Cutting s-indacene into fragments: lower bounds in the Hubbard model

The molecule is C₁₂H₈, with the SMILES C1=CC2=CC3=CC=CC3=CC2=C1. Its 12 carbons, numbered in that order, have one π orbital each, and the 14 bonds are 1–2–…–12, 1–12, 3–11 and 5–9. The Hamiltonian is H = −t Σ hᵢⱼ + U Σ nᵢ↑nᵢ↓, where hᵢⱼ = Σσ (c†ᵢσ cⱼσ + h.c.) hops along a bond. Here t = 1 and U = 4, so energies are in units of t.

We bound E₀, the lowest energy of this finite lattice model with 12 π electrons, using interacting pieces of at most six atoms.

Bounds are rounded outwards (lower ones down, upper ones up), unless marked “about”. Gaps and percentages come from the printed numbers.

From above, the best determinant found, which breaks spin symmetry with |n↑ − n↓| up to 0.77, gives −5.823 and a Lanczos vector of spin 0 over 853,776 determinants gives E₀ ≤ −7.382, with a hopping energy of −12.7. For a lower bound, put xᵢ = nᵢ − 1 and qᵢ = xᵢ²/2. Since Σxᵢ = 0, the on-site terms equal 4Σqᵢ, and any multiple μΣxᵢ can be subtracted. If H is cut into pieces, E₀ is at least the sum of their lowest eigenvalues, each taken over all electron numbers N and spins S (Anderson's bound).

Start with the pentagons and hexagons. Each term is shared equally among those of the three pieces that contain it. Here μ = 0. Like pieces share a row.

piece | how many | N, S | energy ≥
−(h₁₂ + h₁,₁₂ + h₂₃ + h₁₁,₁₂) − (1/2)h₃,₁₁ + 4(q₁ + q₂ + q₁₂) + 2(q₃ + q₁₁) | 2 | 5, 1/2 | −2.801
−(h₃₄ + h₄₅ + h₉,₁₀ + h₁₀,₁₁) − (1/2)(h₃,₁₁ + h₅₉) + 2(q₃ + q₅ + q₉ + q₁₁) + 4(q₄ + q₁₀) | 1 | 6, 0 | −3.634

So E₀ ≥ −2×2.801 − 3.634 = −9.236. The pieces' ground states disagree: ⟨h₃,₁₁⟩ is 0.27 in {1, 2, 3, 11, 12} but 0.97 in {3, 4, 5, 9, 10, 11} (the symmetry-averaged trial state has 0.87), and ⟨q₃⟩ is 0.106 in {1, 2, 3, 11, 12} but 0.136 in {3, 4, 5, 9, 10, 11} (the trial state has 0.131). Moving a little of a term to the piece where it contributes the higher energy raises the sum.

The next table tunes the shares, then adds a free-electron piece that spans the whole graph (its minimum is −Σ|one-electron levels|), and then lets overlapping pieces trade terms Sᵢ·Sⱼ, xᵢxⱼ and longer hops that cancel in the sum. Each entry has its own tuned μ.

pieces | how many | atoms in each | equal | tuned | free piece | trades | gap/hopping energy | seconds
bonds | 14 | 2 | −18.50 | −18.47 | −13.64 | −13.64 | 49% | 1.0
stars (an atom and its neighbours) | 12 | 3–4 | −11.06 | −9.60 | −9.60 | −9.42 | 16% | 1.5
connected triples | 20 | 3 | −12.17 | −11.07 | −10.82 | −10.59 | 25% | 2.0
pentagons and hexagons | 3 | 5–6 | −9.24 | −8.97 | −8.97 | −8.85 | 12% | 4.4
connected sets of four | 32 | 4 | −12.04 | −9.33 | −9.33 | −8.67 | 10% | 8.0
bonds with all their neighbours | 14 | 4–6 | −10.77 | −9.05 | −9.05 | −8.27 | 7.0% | 15

For the bonds with all their neighbours, the three steps remove 51%, 0% and 23% of the equal shares' gap. The connected sets of four end above the pentagons and hexagons, although the latter have up to six atoms. Without the free piece, the tuned bonds do worse than simply dropping U, which gives about −16.23.

Here is a whole certificate on the pentagons and hexagons, with the shares from the column “trades” rounded. Here μ = −0.06. Copies are images under the symmetries of H. A piece's slack is its mean in the symmetry-averaged trial state less its bound.

piece | copies | N, S | energy ≥ | slack
−(h₁₂ + h₁,₁₂) − 0.92(h₂₃ + h₁₁,₁₂) − 0.08(h₂,₁₁ + h₃,₁₂) − 0.64h₃,₁₁ + 4(q₁ + q₂ + q₁₂) + 2.12(q₃ + q₁₁) + 0.06(x₁ + x₂ + x₁₂) − 0.02(x₃ + x₁₁) − 0.1x₃x₁₁ + 0.37S₃·S₁₁ | 2 | 5, 1/2 | −2.585 | 0.349
−0.92(h₃₄ + h₄₅ + h₉,₁₀ + h₁₀,₁₁) + 0.02(h₃₅ + h₉,₁₁) − 0.02(h₃₉ + h₅,₁₁) − 0.08(h₃,₁₀ + h₄₉ + h₄,₁₁ + h₅,₁₀) − 0.32(h₃,₁₁ + h₅₉) − 0.01h₄,₁₀ + 1.88(q₃ + q₅ + q₉ + q₁₁) + 4(q₄ + q₁₀) + 0.04(x₃ + x₅ + x₉ + x₁₁) + 0.07(x₄ + x₁₀) + 0.1(x₃x₁₁ + x₅x₉) − 0.37(S₃·S₁₁ + S₅·S₉) | 1 | 6, 1 | −2.811 | 0.564
−0.08(h₂₃ + h₃₄ + h₄₅ + h₅₆ + h₈₉ + h₉,₁₀ + h₁₀,₁₁ + h₁₁,₁₂) + 0.08(h₂,₁₁ + h₃,₁₀ + h₃,₁₂ + h₄₉ + h₄,₁₁ + h₅₈ + h₅,₁₀ + h₆₉) − 0.02(h₃₅ + h₉,₁₁) + 0.02(h₃₉ + h₅,₁₁) − 0.04(h₃,₁₁ + h₅₉) + 0.01h₄,₁₀ + 0.04(x₃ + x₅ + x₉ + x₁₁) − 0.01(x₄ + x₁₀) | 1 | free | −0.906 | 0.242

So E₀ ≥ −2×2.585 − 2.811 − 0.906 = −8.887. The slacks of all copies add up to 1.504, which is this certificate's gap up to rounding, and 46% of that lies in the piece on {1, 2, 3, 11, 12} and its image. The best entry in the table of all the cuts gives −8.27 ≤ E₀ ≤ −7.382.